An electron in an island with two mirror planes and 11 facets

In nm, the crystal is cut out by z ≥ 0, y ≤ 3, x + y ≤ 4, x + z ≤ 4 and y + z ≤ 5, with their images under sign changes of x and y. Bound the lowest eigenvalue λ of the continuum −∇² with hard walls, and the confinement energy 38.1λ/m meV for an effective mass of m = 0.04 electron masses.

Bounds are rounded outwards (lower ones down, upper ones up). Gaps, percentages and energies in meV come from the printed bounds.

facet | copies | corners | area | distance from (0, 0, 3/2) | copies×area/distance
z = 0 | 1 | (−1, −3, 0), (1, −3, 0), (4, 0, 0), (1, 3, 0), (−1, 3, 0), (−4, 0, 0) | 30 | 3/2 | 20
y = 3 | 2 | (−1, 3, 0), (−1, 3, 2), (1, 3, 2), (1, 3, 0) | 4 | 3 | 8/3
x + y = 4 | 4 | (4, 0, 0), (1, 3, 0), (1, 3, 2), (3/2, 5/2, 5/2) | 17√2/4 | 2√2 | 17/2
x + z = 4 | 2 | (3/2, −5/2, 5/2), (4, 0, 0), (3/2, 5/2, 5/2), (0, 1, 4), (0, −1, 4) | 23√2/2 | 5√2/4 | 92/5
y + z = 5 | 2 | (−1, 3, 2), (−3/2, 5/2, 5/2), (0, 1, 4), (3/2, 5/2, 5/2), (1, 3, 2) | 7√2/2 | 7√2/4 | 4

The volume is 15 + 8 + 68/3 + 115/6 + 49/6 = 73, and a ball of that volume has a lower level (Faber–Krahn), so λ ≥ 1.468. A trial state that is constant on scaled copies of the surface gives λ ≤ π²Σ(area/distance)/(3×volume) ≈ π²×53.567/(3×73.000), at most 2.415.

The section at height z has the area S = 30 − 2z² for 0 ≤ z ≤ 2, 30 + 4z − 4z² for 2 ≤ z ≤ 5/2 and 80 − 36z + 4z² for 5/2 ≤ z ≤ 4. By Faber–Krahn in the plane it costs at least V = (2.4048255…)²π/S, so the lowest level of −f″ + Vf is a lower bound. With each slab's least V, integrate −f″ + Vf = 1.56f downwards from f(4) = 0:

down to z | largest S | V ≥ | −f′/f
3.75 | 1.250 | 14.5 | 5.02
3.5 | 3.000 | 6.05 | 2.81
3.25 | 5.250 | 3.46 | 1.95
3 | 8.000 | 2.27 | 1.44
2.75 | 11.25 | 1.61 | 1.07
2.5 | 15.00 | 1.21 | 0.771
2.25 | 18.75 | 0.968 | 0.520
2 | 22.00 | 0.825 | 0.294
1.75 | 23.88 | 0.760 | 0.084
1.5 | 25.50 | 0.712 | −0.129
1.25 | 26.875 | 0.676 | −0.366
1 | 28.00 | 0.648 | −0.660
0.75 | 28.88 | 0.629 | −1.08
0.5 | 29.50 | 0.615 | −1.82
0.25 | 29.88 | 0.608 | −3.85
0 | 30.00 | 0.605 | −229

With no node, λ ≥ 1.56. Among states even under x → −x and y → −y, Liu's Crouzeix–Raviart bound (9692 faces) puts the first two levels above 1.72 and 3.59. Given the second, Lehmann–Goerisch turns each Ritz upper bound into a lower one, here with polynomials on 85 tetrahedra:

degree | functions | lower | upper | gap/upper | time
2 | 98 | 1.845 | 1.943 | 5.0% | 20 ms
3 | 346 | 1.8932 | 1.8956 | 0.13% | 40 ms
4 | 840 | 1.89433 | 1.89464 | 0.016% | 0.1 s
6 | 2906 | 1.894490 | 1.894516 | 0.0014% | 0.6 s

With 1.894490 ≤ λ ≤ 1.894516, the energy is 1804.50 to 1804.53 meV, of which Faber–Krahn proves 77% and the slices 82%. The lowest level that is odd under x → −x lies in [3.5321, 3.5342], by the same method, so it is 1559.7 to 1561.9 meV higher. The lowest level that is odd under y → −y lies in [2.8972, 2.8988], by the same method, so it is 955.0 to 956.7 meV higher.